Pairing of 27 active electrons in levels of a periodic 4×6 tight-binding lattice: quasi-spin bounds

Above three frozen levels, the model keeps four levels at ε = 0, 1, 2, 3 (in model units), with room for 6, 2, 6, 2 time-reversed pairs. Of the 27 electrons, one in level 2 stays unpaired (seniority 1), and its fixed energy 1 is left out. With p_j pairs in level j, and S₊ = Σ S_j₊ creating a pair in any state,
H = 2 p₂ + 4 p₃ + 6 p₄ − G S₊S₋, G = 0.5.
Bound the lowest energy E in this sector.

Bounds are rounded outwards (lower ones down, upper ones up), and the terms that go into them to the safe side. Gaps come from the printed numbers, unless stated otherwise.

Blocking leaves Ω = 6, 1, 6, 2 places for 13 pairs. The levels are quasi-spins 3, 1/2, 3, 1, with S_j₊S_j₋ = p_j(Ω_j − p_j + 1). The Fermi sea p = (6, 1, 6, 0) gives E ≤ 26 − 0.5·(6·1 + 1·1 + 6·1) = 19.5. The total quasi-spin is ≤ 15/2, so its Casimir gives S₊S₋ ≤ 13·3 = 39 and E ≥ 26 − 0.5·39 = 6.5. The state φ that attains 39 fills each level to 13/15, and has energy (13/15)·38 − 19.5 ≤ 13.44.

Cauchy–Schwarz. Here the hole ordering S₊S₋ = S₋S₊ + 11 does better. With weights w = 0.281, 0.058, 0.448, 0.213 of sum 1, S₋S₊ ≤ Σ S_j₋S_j₊/w_j, so H ≥ Σ f_j(p_j) − 5.5 with convex f_j:
f₁ = −(0.5/0.281)(p + 1)(6 − p), increments −7.12, −3.56, 0, 3.56, 7.12, 10.68
f₂ = 2 p − (0.5/0.058)(p + 1)(1 − p), increments 10.62
f₃ = 4 p − (0.5/0.448)(p + 1)(6 − p), increments −0.46, 1.77, 4.00, 6.23, 8.46, 10.70
f₄ = 6 p − (0.5/0.213)(p + 1)(2 − p), increments 6.00, 10.69
The 13 smallest increments end at 10.68 (next: 10.69) and give p = (6, 1, 5, 1), so E ≥ 0 + 2 + 13.303 + 1.305 − 5.5 ≥ 11.10.

Hole pairs as bosons. The full levels have Σ 2ε_jΩ_j = 38, and S₊S₋ = S₋S₊ + 11. Since Ω_j − p_j ≥ S_j₋S_j₊/Ω_j, Cauchy–Schwarz shows that each of the 2 missing pairs takes away at most z, for any z > 6 with G Σ Ω_j/(z − 2ε_j) ≤ 1. At z = 10.689 that sum is 0.5·(6/10.689 + 1/8.689 + 6/6.689 + 2/4.689) < 1, so E ≥ 38 − 5.5 − 2·10.689 ≥ 11.12.

Two-level pieces. Write H as a sum of three pieces, each with one step of the spectrum and a share of G, so that E is at least the sum of their minima. With q pairs above level k, a piece is tridiagonal in q, for two quasi-spins that Perron–Frobenius makes maximal.
k | piece | quasi-spins | q | lowest ≥
1 | 2 q − 0.14 S₊S₋ | 3, 9/2 | 7 to 9 | 9.484
2 | 2 q − 0.16 S₊S₋ | 7/2, 4 | 6 to 8 | 6.962
3 | 2 q − 0.2 S₊S₋ | 13/2, 1 | 0 to 2 | −4.767
Piece 1 has diagonal (10.22, 12.36, 15.06) and off-diagonal −0.14·(√96, √90). Shifted by −9.484, its pivots are 0.736, 0.319, 0.054 > 0.
Piece 2 has diagonal (8, 9.84, 12.32) and off-diagonal −0.16·(√98, √96). Shifted by −6.962, its pivots are 1.04, 0.461, 0.027 > 0.
Piece 3 has diagonal (−2.6, −3.2, −3) and off-diagonal −0.2·(√26, √48). Shifted by 4.767, its pivots are 2.17, 1.09, 0.00079 > 0.
Summing all three, E ≥ 11.67.

Barta. No off-diagonal element of H is positive, so E is at least the least local energy Hψ/ψ of any ψ > 0. With the amplitude Π x_j^p_j on each placement of the 13 pairs, Hψ/ψ = Σ 2ε_j p_j − G[13 + (Σ p_j/x_j)(Σ (Ω_j − p_j) x_j)]. For x = 1, 0.815, 0.626, 0.439, the five lowest of the 9 fillings p and the highest are
(6, 1, 6, 0): 26 − 0.5·(13 + 16.8117·0.878) ≥ 12.119
(6, 1, 4, 2): 30 − 0.5·(13 + 18.1726·1.252) ≥ 12.123
(5, 0, 6, 2): 36 − 0.5·(13 + 19.14048·1.815) ≥ 12.130
(4, 1, 6, 2): 38 − 0.5·(13 + 19.3675·2) ≥ 12.132
(6, 0, 5, 2): 32 − 0.5·(13 + 18.5431·1.441) ≥ 12.139
(5, 1, 6, 1): 32 − 0.5·(13 + 18.0896·1.439) ≥ 12.484
So E ≥ 12.119.

The projected BCS state (S₁₊ + 0.81 S₂₊ + 0.62 S₃₊ + 0.44 S₄₊)¹³|blocked⟩/13! has a squared norm of about 0.0404, the t¹³ coefficient of (1 + t)⁶ (1 + 0.6561 t) (1 + 0.3844 t)⁶ (1 + 0.1936 t)². It has ⟨p⟩ ≈ 5.62, 0.904, 5.05, 1.43 and, from unrounded values, Σ 2ε_j⟨p_j⟩ ≤ 30.57358 and ⟨S₊S₋⟩ ≥ 36.71633, so E ≤ 30.57358 − 0.5·36.71633 ≤ 12.2155. Barta's least and greatest local energies Hψ/ψ for a converged ψ > 0 (9 components, 10 ms) give 12.2148 ≤ E ≤ 12.2149, with ⟨p⟩ ≈ 5.62, 0.904, 5.05, 1.43. That upper bound is a gain of 7.2851 on the sea, of which this projected state misses 0.0082%.

The column G = 0.5 gives the gap from each lower bound above to 12.2149, as a share of that gain. The other two use their own gains, and retuned, unrounded bounds.
method | G = 0.125 | G = 0.5 | G = 2 | time
Casimir | 1123% | 78% | 15% | <1 ms
Cauchy–Schwarz | 6.6% | 15% | 8.9% | 40 ms
bosons | 148% | 15% | 8.9% | 80 ms
two-level pieces | 136% | 7.5% | 0.29% | 30 ms
Barta | 54% | 1.3% | 0.051% | 10 ms